Closed-form bounds for a C₁₃H₁₃ radical with one hexagon in the Hubbard model

The molecule is C₁₃H₁₃, with the SMILES [CH2]C(=CC=C)C=C1C=CC(=C)C=C1. Its 13 carbons, numbered in that order, have one π orbital each, and the 13 bonds are 1–2–3–4–5, 6–7–8–9–10–11, 12–13, 2–6, 7–13 and 10–12. The Hamiltonian is H = −t Σ hᵢⱼ + U Σ nᵢ↑nᵢ↓, where hᵢⱼ = Σσ (c†ᵢσ cⱼσ + h.c.) hops along a bond. Here t = 1 and U = 2, so energies are in units of t.

We bracket E₀, the lowest energy of this finite lattice model with 13 π electrons, from the bond graph and its spectrum. Working figures are rounded, while bounds come from interval arithmetic.

Bounds are rounded outwards (lower ones down, upper ones up), and working figures to the nearest. Gaps and percentages come from the printed bounds, and a percentage after “at least” is rounded down.

The graph is bipartite, with the seven atoms 1, 3, 5, 6, 8, 10 and 13 on one sublattice and six on the other, so by Lieb's theorem the ground state has spin 1/2. Its adjacency matrix A has one zero eigenvalue, and the others are ±x, where y = x² solves y⁶ − 13y⁵ + 62y⁴ − 135y³ + 136y² − 54y + 3 = 0. So x = 2.2299, 1.9114, 1.4589, 1.0863, 1 and 0.2564. Dropping the repulsion gives E₀ ≥ −2Σx ≥ −15.886.

At half filling the repulsion equals Σ(nᵢ − 1)². Shared equally among each atom's bonds, it leaves 13 dimers, whose lowest states are singlets at w/2 − √(w²/4 + 4), with w the mean of 2/degree over the two ends.

degrees | bonds | w | energy ≥
1 and 2 | 1 | 3/2 | −1.3861
1 and 3 | 2 | 4/3 | −1.4416
2 and 2 | 3 | 1 | −1.5616
2 and 3 | 7 | 5/6 | −1.6263

These add up to −20.3382, worse than dropping the repulsion. Give each atom all of its repulsion and half of each hop. Its d neighbours act as one orbital with hopping √d/2, so that star's lowest energy is 0.5 − √(0.25 + d). With three of degree 1, seven of degree 2 and three of degree 3, E₀ ≥ −3×0.6181 − 7×1.0000 − 3×1.3028 = −12.7627.

Langer and Mattis's bound splits H − 6.5 by spin, into two copies of Tσ + 0.5Σsᵢ(nᵢσ − ½), where Tσ is one spin's hopping and sᵢ = 2nᵢ,−σ − 1 = ±1 is conserved. With s the diagonal matrix of those signs, each is at least −½tr√(A² + 0.25 − 0.5(As + sA)). Changing sign on one sublattice reverses only the last term, so by concavity it can be dropped:
E₀ ≥ 6.5 − tr√(A² + 0.25) ≈ 6.5 − 2(2.2853 + 1.9757 + 1.5422 + 1.1958 + 1.1180 + 0.5619) − 0.5 = −11.3578, and the certified bound is E₀ ≥ −11.358.

For upper bounds, let the two spins fill the negative levels of −A with opposite staggered potentials ±Δ. At Δ = 0.4, with ω = √(x² + Δ²), each eigenvalue ±x contributes −x²/ω to the hopping energy and Δ/ω to the total staggered moment.

x | eigenvalues | ω | x²/ω | Δ/ω
2.2299 | 2 | 2.265 | 2.195 | 0.177
1.9114 | 2 | 1.953 | 1.871 | 0.205
1.4589 | 2 | 1.513 | 1.407 | 0.264
1.0863 | 2 | 1.158 | 1.019 | 0.345
1.0000 | 2 | 1.077 | 0.929 | 0.371
0.2564 | 2 | 0.475 | 0.138 | 0.842
0.0000 | 1 | 0.400 | 0.000 | 1.000

The hopping energy is −15.118, and the moment per atom is m = 0.4160. Each atom's double occupancy is (1 − mᵢ²)/4, and uneven moments only lower the total, so this spin-density wave's repulsion is at most 6.5(1 − m²) ≈ 5.375, and E₀ ≤ −9.743. A self-consistent unrestricted determinant reaches −9.886, with |n↑ − n↓| = 0.70 (1, 11), 0.61 (5), 0.51 (3, 6), 0.32 (4), 0.29 (9, 12), 0.27 (2, 8, 13) and 0.23 (7, 10) on the atoms in brackets.

A product of singlets puts the six-electron ground state on the hexagon {7, 8, 9, 10, 12, 13} (at most −5.4094) and the two-electron one on 2–6 and 4–5 (1 − √5 = −1.2361 each), and leaves one electron on each of atoms 1, 3 and 11. The other five bonds average to zero, so E₀ ≤ −7.881.

With the unrestricted determinant, −11.358 ≤ E₀ ≤ −9.886, a gap of 15% of that state's binding energy from separate atoms. A matrix-product state of bond dimension 200 reaches −10.629, so at least 50% of that gap is on the upper side. Redoing the closed-form constructions at other U gives:

U | E₀ ≥ | ≤ spin-density wave | ≤ product of singlets | gap to the best of these
0.5 | −14.500 | −14.271 | −10.806 | 1.6%
1 | −13.311 | −12.679 | −9.724 | 5.0%
4 | −8.586 | −5.968 | −5.325 | 44%
8 | −5.532 | −3.177 | −2.992 | 74%
16 | −3.094 | −1.615 | −1.552 | 92%